Sums of squares for the gap of a 5-state chain with a matrix-product ground state

On an infinite chain with the states |0⟩, |1⟩, |2⟩, |3⟩, |4⟩, Ω has amplitudes ⋯A(s₁)A(s₂)⋯, where
A(0) = [[0,0,0], [0,0,0], [1,0,0]]
A(1) = [[0,0,0], [0,0,0], [0,0,2]]
A(2) = [[0,0,1], [0,0,0], [0,0,0]]
A(3) = [[0,0,0], [0,0,1], [0,0,0]]
A(4) = [[0,0,2], [0,0,0], [0,1,0]]
In H = Σhᵢ, each h projects 2 adjacent sites on the kernel of their density matrix in Ω. Bound the bulk gap Δ.

All bounds are rounded outwards (lower ones down, upper ones up). The percentage width comes from the printed bounds.

The entries of A(s₁)A(s₂) give the 2-site states that occur in Ω:
(1,1): |20⟩ + 2|40⟩
(1,2): |24⟩ + 2|44⟩
(1,3): 2|21⟩ + 4|41⟩
(2,1): |30⟩
(2,2): |34⟩
(2,3): 2|31⟩
(3,1): 2|10⟩
(3,2): 2|14⟩
(3,3): |02⟩ + 2|04⟩ + 4|11⟩ + |43⟩
They span 9 of 25 dimensions. Products of length 2 span all 3×3 matrices and 3 sites have exactly 9 zero-energy states. So on any longer stretch those differ only by their end indices, and Ω is the infinite chain's only one. The range of h, split into the parts P that it does not mix, is the orthogonal complement, spanned by these orthogonal vectors (squared norms in brackets):
P₁: φ₁ = |00⟩ (1); φ₂ = |01⟩ (1); φ₃ = |03⟩ (1); φ₄ = |12⟩ (1); φ₅ = |13⟩ (1); φ₆ = |22⟩ (1); φ₇ = |23⟩ (1); φ₈ = |32⟩ (1); φ₉ = |33⟩ (1); φ₁₀ = |42⟩ (1)
P₂: φ₁₁ = |02⟩ − |43⟩ (2); φ₁₂ = |02⟩ − |04⟩ + |43⟩ (3); φ₁₃ = 2|02⟩ + 4|04⟩ − 3|11⟩ + 2|43⟩ (33)
P₃: φ₁₄ = 2|20⟩ − |40⟩ (5)
P₄: φ₁₅ = 2|21⟩ − |41⟩ (5)
P₅: φ₁₆ = 2|24⟩ − |44⟩ (5)

The transfer map E(X) = ΣA(s)XA(s)ᵀ is [[0,0,5], [0,0,1], [1,1,4]] on X₁₁,X₂₂,X₃₃, 0 on X₁₂ (likewise transposed) and [[0,2], [0,0]] on X₁₃,X₃₂ (likewise transposed). From x⁷(x² − 4x − 6) = 0 its top eigenvalue is λ = 2 + √10, with left eigenvector L = diag(1, 1, 5.162) and right R = diag(1, 0.2000, 1.032). The next in modulus is −1.162, so the correlation length is 0.671.

Upper bound. Superpose, with phases zˣ = e^(ikx), the states in which site x has B in place of A, where B(0) = 0, B(1) = 0, B(2) = e₃₃, B(3) = 0, B(4) = 4e₃₃ in matrix units eᵢⱼ. A term of H feels only the copies with B under it, and each φ with N ≠ 0 contributes (from unrounded λ, L and R, here and below):
φ | N = ⟨φ|BA + zAB⟩ | tr(N†LNR)/‖φ‖²
φ₄ | 2ze₃₃ | 21.319
φ₆ | ze₁₃ | 1.0325
φ₈ | ze₂₃ | 1.0325
φ₁₀ | 2ze₁₃ | 4.1298
φ₁₄ | −2e₃₁ | 4.1298
φ₁₅ | −4e₃₃ | 17.055
φ₁₆ | −2e₃₂ | 0.82596
The sum 49.525, over λ²tr(LR) = 174.01, is the energy per site: 0.2846 at k = 0. Copies 0,1,2,3 sites apart overlap by 2.69, 0, 0, 0, and the Fourier sum of all overlaps is the squared norm per site, 2.688. So Δ ≤ 0.106. The single mode Σₓe^(ikx)(Oₓ − ⟨O⟩)Ω with O = |4⟩⟨1| and k = 0 gives 0.201. Optimizing B on 1, 2, 3 sites (36, 180, 900 parameters, 6 s) gives Δ ≤ 0.105573, 0.105573, 0.105573.

A short certificate, checked exactly, is M = {h₁,h₂} + ΣᵢΣ_P aᵢ(P) Pᵢ ≥ 0, where h = ΣP:
P | a₁, a₂ | 1 − Σa
P₁ | 0.9, 0.01 | 0.09
P₂ | 0.4, 0.51 | 0.09
P₃, P₅ | 0, 0.91 | 0.09
P₄ | 0.01, 0.9 | 0.09
The anticommutators have total weight 1 at distance 1, as in H², and farther terms commute and have products ≥ 0. So the translates of M add up to at most H² − 0.09H, and Δ ≥ 0.09.

Lower bounds. Let εₘ be the least nonzero level of m consecutive terms with open ends. Terms more than 1 apart commute, so their products are ≥ 0, and ‖h‖ ≤ 1. Squaring the block and adding its translates, as Knabe did, then gives Δ ≥ (mεₘ − 1)/(m − 1), which no length below makes positive. More flexibly, a semidefinite program makes Σᵢⱼhᵢhⱼ/(m − |i − j|) − γΣhᵢ/m + Y⊗1 − 1⊗Y ≥ 0 on the block, where Y acts on the excited states of m − 1 terms, within each class of strings that they connect. Over all translates Y cancels and only distant products are missing, so H² ≥ γH and Δ ≥ γ.
m | largest matrix | εₘ ≥ | unknowns in Y | γ | seconds
2 | 8 | 0.1055 | 19 | 0.105572 | 0.2
3 | 19 | 0.1055 | – | not run | 0.06
4 | 40 | 0.1055 | – | not run | 0.2

What mattered at m = 2. Each version of that inequality is limited by a worst block state (uncertified), whose products at distance 0, 1, … add up to about the best γ, in units of its energy.
version | % of its energy in the leading parts of h | products by distance | γ
Y = 0 | P₁: 50, P₃: 17, P₄: 17, P₅: 17 (100% in all before rounding) | 1.000, −1.789 | none
full | P₁: 50, P₄: 40, P₃: 8, P₅: 2 | 1.000, −0.894 | 0.105572
The best trial state puts 50, ≈0, 9, 39, 2% of its energy in P₁, P₂, P₃, P₄, P₅.

So 0.105572 ≤ Δ ≤ 0.105573, a width of under 0.001% of the upper bound. A ring of 6 sites has gap 0.105573 (uncertified).